Consistent marginals for the spin-(1, ½) XY chain with single-ion anisotropy

Each cell n ∈ ℤ has spins aₙ and bₙ of lengths 1 and ½ (ħ = 1), and

H = Σₙ [aˣₙbˣₙ + bˣₙaˣₙ₊₁ + 0.5 (aʸₙbʸₙ + bʸₙaʸₙ₊₁) + 0.25 (aᶻₙ)²].

Bound the ground-state energy per cell, e, by requiring a cluster's density matrix to look translation invariant.

Gaps and percentages come from the printed, rounded numbers, unless stated otherwise.

On the consecutive sites a₁, b₁, a₂, b₂ (written a₁…b₂), sharing each term equally among its copies gives

K = (1/2) (aˣ₁bˣ₁ + aˣ₂bˣ₂ + bʸ₁aʸ₂) + bˣ₁aˣ₂ + (1/4) (aʸ₁bʸ₁ + aʸ₂bʸ₂) + (1/8) [(aᶻ₁)² + (aᶻ₂)²],

whose translates add up to H. The sectors of K begin at −0.920 for even parity of the number of steps down from all spins up and −0.94414 for odd. So e ≥ −0.9442 (bounds are verified and rounded outwards). Averaged over translations, the true state has the same reduced density matrix (marginal) on a₁b₁ and a₂b₂, and minimizing ⟨K⟩ under that condition raises the bound to −0.9279. To see what matters, each row below requires one more operator to have the same mean on all its copies in the cluster. Each was picked for its gain and simplicity, from up to 13 tried at that step.

operator | copies' means in the previous optimal density matrix | e ≥ | part of the full gain so far | lost if only this row is dropped (from unrounded values)
(aᶻₙ)² | 0.29, 0.45 | −0.9335 | 66% | 3%
(aˣₙ)² | 0.989, 0.962 | −0.9294 | 91% | 34%
aˣₙbˣₙ | −0.461, −0.471 | −0.9279 | 100% | 9%

The multipliers of these conditions add terms that cancel between translates. Rounded, they give the certificate

K′ = 0.8 aˣ₁bˣ₁ + 0.2 aˣ₂bˣ₂ + bˣ₁aˣ₂ + 0.25 aʸ₁bʸ₁ + 0.25 aʸ₂bʸ₂ + 0.5 bʸ₁aʸ₂ + 0.1 (aᶻ₁)² + 0.15 (aᶻ₂)² + 0.4 (aˣ₁)² − 0.4 (aˣ₂)².

The sectors of K′ begin at −0.919 for even parity and −0.9280 for odd. So e ≥ −0.9280. The last row's −0.9279 uses the multipliers before rounding, in a separate certificate.

On a₁…a₃, equal shares give −0.92655, and equal marginals on a₁b₁a₂ and a₂b₂a₃ give −0.91972.

operator | copies' means in the previous optimal density matrix | e ≥ | part of the full gain so far | lost if only this row is dropped (from unrounded values)
(aᶻₙ)² | 0.389, 0.449, 0.389 | −0.92484 | 25% | 0.8%
aˣₙbˣₙ | −0.475, −0.466 | −0.92418 | 35% | under 0.1%
bˣₙaˣₙ₊₁ | −0.462, −0.479 | −0.92068 | 86% | under 0.1%
aʸₙbʸₙ | −0.089, −0.078 | −0.92050 | 89% | 4%
(aˣₙ)² | 0.984, 0.980, 0.984 | −0.92010 | 94% | 10%
bʸₙaʸₙ₊₁ | −0.079, −0.084 | −0.91984 | 98% | 4%

Rounded, the multipliers of these conditions give

K″ = 0.45 aˣ₁bˣ₁ + 0.55 aˣ₂bˣ₂ + 0.55 bˣ₁aˣ₂ + 0.45 bˣ₂aˣ₃ + 0.15 aʸ₁bʸ₁ + 0.35 aʸ₂bʸ₂ + 0.35 bʸ₁aʸ₂ + 0.15 bʸ₂aʸ₃ + 0.05 (aᶻ₁)² + 0.15 (aᶻ₂)² + 0.05 (aᶻ₃)² + 0.2 (aˣ₁)² − 0.4 (aˣ₂)² + 0.2 (aˣ₃)².

The sectors of K″ begin at −0.920001 for even parity and −0.918 for odd. So e ≥ −0.92001. The last row's −0.91984 uses the multipliers before rounding, and the full −0.91972 uses all the conditions, in separate certificates.

Matrix-product states of bond dimension χ give e ≤ −0.91696 (χ = 2), −0.91726 (χ = 4) and −0.91727 (χ = 8 to 32). The best product state found has −0.88278, so the correlation energy is about 0.03449. The table's three lower bounds impose no condition, equal means for the terms of H, and equal marginals. The gap from the third to −0.91727 is given relative to the correlation energy.

best cluster tried of each length | states | no condition | terms of H | marginals | gap | time
a₁b₁a₂ | 18 | −0.932 | −0.932 | −0.932 | 43% | 0.02 s
a₁…b₂ | 36 | −0.9442 | −0.930 | −0.9279 | 31% | 0.02 s
a₁…a₃ | 108 | −0.92655 | −0.9205 | −0.91972 | 7.1% | 0.06 s
a₁…b₃ | 216 | −0.9271 | −0.9184 | −0.91785 | 1.7% | 0.3 s
b₁…b₄ | 432 | −0.929 | −0.91793 | −0.91772 | 1.3% | 3 s

Hence −0.91772 ≤ e ≤ −0.91727. The lower bound comes from the marginals on b₁…b₄, by a separate certificate that is not printed. On b₁…b₄, operators outside H close 32% of the gap left at −0.91793.

uncertified mean | optimum on 4 spins | on 7 | trial state
aˣₙbˣₙ | −0.464 | −0.475 | −0.476
bˣₙaˣₙ₊₁ | −0.464 | −0.475 | −0.476
aʸₙbʸₙ | −0.102 | −0.074 | −0.072
bʸₙaʸₙ₊₁ | −0.102 | −0.074 | −0.072
(aᶻₙ)² | 0.408 | 0.428 | 0.430
(aˣₙ)² | 0.971 | 0.981 | 0.982

The optimum has entropy under 0.01 bits on a₁…b₂ but 1.17 on a₁b₁, a drop that no translation-invariant state can have. On b₁…b₄ the drop is 0.96 bits.

With coefficient g on O = (aᶻₙ)², equal marginals within a₁…b₃ and freshly optimized trial states with χ ≤ 16 give:

g | e ≥ | e ≤ | product state | gap | ⟨O⟩ at the optimum | in the trial state
0.125 | −0.97326 | −0.97295 | −0.93945 | 0.93% | 0.459 | 0.461
0.25 | −0.91785 | −0.91727 | −0.88278 | 1.7% | 0.428 | 0.430
0.375 | −0.86618 | −0.86534 | −0.82993 | 2.4% | 0.399 | 0.401
0.5 | −0.8181 | −0.8170 | −0.7808 | 3.0% | 0.371 | 0.372
0.75 | −0.7321 | −0.7305 | −0.6930 | 4.3% | 0.319 | 0.320